Four estimates tested against bounds for two electrons on a bow tie

The bonds ⟨ij⟩ are 1–2, 1–3, 2–3, 3–4, 3–5, 4–5. An up and a down electron hop with amplitude −t, and have energy U on the same site and V on bonded sites. On which side of the lowest eigenvalue E₀ do the usual estimates from three moments of a state φ fall?
  (a) t = 1 on 1–2, 4–5 and 2 elsewhere; U = 3; V = 2; φ is built from a configuration of lowest energy
  (b) t = 1 on 1–2, 4–5 and 3 elsewhere; U = −8; V = −1; φ is built from a configuration of lowest energy
  (c) t = 1; U = 2; V = 1; φ is built from a configuration of lowest energy

Bounds are rounded outwards (lower ones down, upper ones up), while estimates and Ritz values are rounded to the nearest. Percentages come from the rounded numbers as printed.

(a) Let ψ depend on the particles' sites, in the order named. No off-diagonal element is positive, so by Perron–Frobenius some ground state is nonnegative and has every symmetry. Up to the site permutations (1 4 2 5) and (1 2), and exchanging the electrons, the amplitudes (with their weights) are ψ₁ on [1,1] (4), ψ₂ on [1,2] (4), ψ₃ on [1,3] (8), ψ₄ on [1,4] (8), ψ₅ on [3,3] (1). The weight w counts the configurations that share an amplitude. H is symmetric for the squared norm Σ wψ², and ⟨H⟩ = Σ wψ(Hψ)/Σ wψ². On the amplitudes, H acts as
  (Hψ)₁ = 3ψ₁ − 2ψ₂ − 4ψ₃
  (Hψ)₂ = −2ψ₁ + 2ψ₂ − 4ψ₃
  (Hψ)₃ = −2ψ₁ − 2ψ₂ + ψ₃ − 4ψ₄ − 2ψ₅
  (Hψ)₄ = −4ψ₃ − 2ψ₄
  (Hψ)₅ = −16ψ₃ + 3ψ₅

φ = (0, 0, 0, 1, 0) has Hφ = (0, 0, −4, −2, 0) and H²φ = (16, 16, 4, 20, 64). Its means of H, H² and H³ are −16/8, 160/8, −448/8, so its energy is η = −2, with variance σ² = 16 and third central moment κ = 48. In the span of φ and Hφ, the Ritz values are η + y ± √(y² + σ²) with y = κ/(2σ²), here −1/2 ± √(9/4 + 16) ≈ −4.772, 3.772, and φ's squared overlap with the lower state is p = [1 + y/√(y² + σ²)]/2 ≈ 0.676.

For any positive ψ, the lowest level is a weighted average of the entry-by-entry ratios Hψ/ψ, as the overlap of ψ with that nonnegative ground state shows. So the least ratio is a lower bound (Barta), while ⟨H⟩ is an upper bound. ψ = (17, 19, 34, 26, 53) gives Hψ = (−123, −132, −248, −188, −385), with ratios of about −7.24, −6.95, −7.29, −7.23, −7.26. The least gives E₀ ≥ −124/17 ≥ −7.2942, and ⟨H⟩ = (−8364 − 10032 − 67456 − 39104 − 20405)/(1156 + 1444 + 9248 + 5408 + 2809) ≤ −7.2445.

Hence −7.2942 ≤ E₀ ≤ −7.2445, a gap of 0.69% of the trial energy's depth below the best unsymmetrized configuration (at 0). Numerically (uncertified) E₀ ≈ −7.2453, so the lower bound has 98% of the slack.

Set against that enclosure, the estimates from φ (with the Ritz values and p unrounded) are
  Weinstein, η − σ: −6.000, above E₀
  Temple, η − σ²/(β − η) with the upper Ritz value for β: −4.772, above E₀
  Davidson, which multiplies the lower Ritz value's gain on η by 2 − p: −5.671, above E₀
  connected moments, η − σ⁴/κ: −7.333, below E₀
Temple's formula has returned the lower Ritz value, an upper bound: it needs a β that is at most the second level. Weinstein's interval η ± σ always holds some level, but here not the lowest.

(b) Now
  (Hψ)₁ = −8ψ₁ − 2ψ₂ − 6ψ₃
  (Hψ)₂ = −2ψ₁ − ψ₂ − 6ψ₃
  (Hψ)₃ = −3ψ₁ − 3ψ₂ − 2ψ₃ − 6ψ₄ − 3ψ₅
  (Hψ)₄ = −6ψ₃ − 2ψ₄
  (Hψ)₅ = −24ψ₃ − 8ψ₅

φ = (1, 0, 0, 0, 0) has Hφ = (−8, −2, −3, 0, 0) and H²φ = (86, 36, 36, 18, 72). Its means of H, H² and H³ are −32/4, 344/4, −3904/4, so η = −8, with σ² = 22 and κ = 64. The Ritz values are −72/11 ± √(256/121 + 22) ≈ −11.456, −1.635, and p ≈ 0.648.

ψ = (10, 6, 12, 5, 33) gives Hψ = (−164, −98, −201, −82, −552), with ratios of about −16.4, −16.33, −16.75, −16.4, −16.73. The least gives E₀ ≥ −67/4 = −16.75, and ⟨H⟩ = (−6560 − 2352 − 19296 − 3280 − 18216)/(400 + 144 + 1152 + 200 + 1089) ≤ −16.6512.

Hence −16.75 ≤ E₀ ≤ −16.6512, a gap of 1.1% of the trial energy's depth below the best unsymmetrized configuration (at −8). Numerically E₀ ≈ −16.6533, so the lower bound has 98% of the slack.

Set against that enclosure, the estimates from φ (with the Ritz values and p unrounded) are
  Weinstein: −12.690, above E₀
  Temple: −11.456, above E₀
  Davidson: −12.672, above E₀
  connected moments: −15.563, above E₀

(c) Now
  (Hψ)₁ = 2ψ₁ − 2ψ₂ − 2ψ₃
  (Hψ)₂ = −2ψ₁ + ψ₂ − 2ψ₃
  (Hψ)₃ = −ψ₁ − ψ₂ − 2ψ₄ − ψ₅
  (Hψ)₄ = −2ψ₃ − 2ψ₄
  (Hψ)₅ = −8ψ₃ + 2ψ₅

φ = (0, 0, 0, 1, 0) has Hφ = (0, 0, −2, −2, 0) and H²φ = (4, 4, 4, 8, 16). Its means of H, H² and H³ are −16/8, 64/8, −192/8, so η = −2, with σ² = 4 and κ = 8. The Ritz values are −1 ± √(1 + 4) ≈ −3.236, 1.236, and p ≈ 0.724.

ψ = (22, 25, 43, 39, 56) gives Hψ = (−92, −105, −181, −164, −232), with ratios of about −4.18, −4.2, −4.21, −4.21, −4.14. The least gives E₀ ≥ −181/43 ≥ −4.2094, and ⟨H⟩ = (−8096 − 10500 − 62264 − 51168 − 12992)/(1936 + 2500 + 14792 + 12168 + 3136) ≤ −4.1995.

Hence −4.2094 ≤ E₀ ≤ −4.1995, a gap of 0.24% of the trial energy's depth below the best unsymmetrized configuration (at 0). Numerically E₀ ≈ −4.19964, so the lower bound has 99% of the slack.

Set against that enclosure, the estimates from φ (with the Ritz values and p unrounded) are
  Weinstein: −4.000, above E₀
  Temple: −3.236, above E₀
  Davidson: −3.578, above E₀
  connected moments: −4.000, above E₀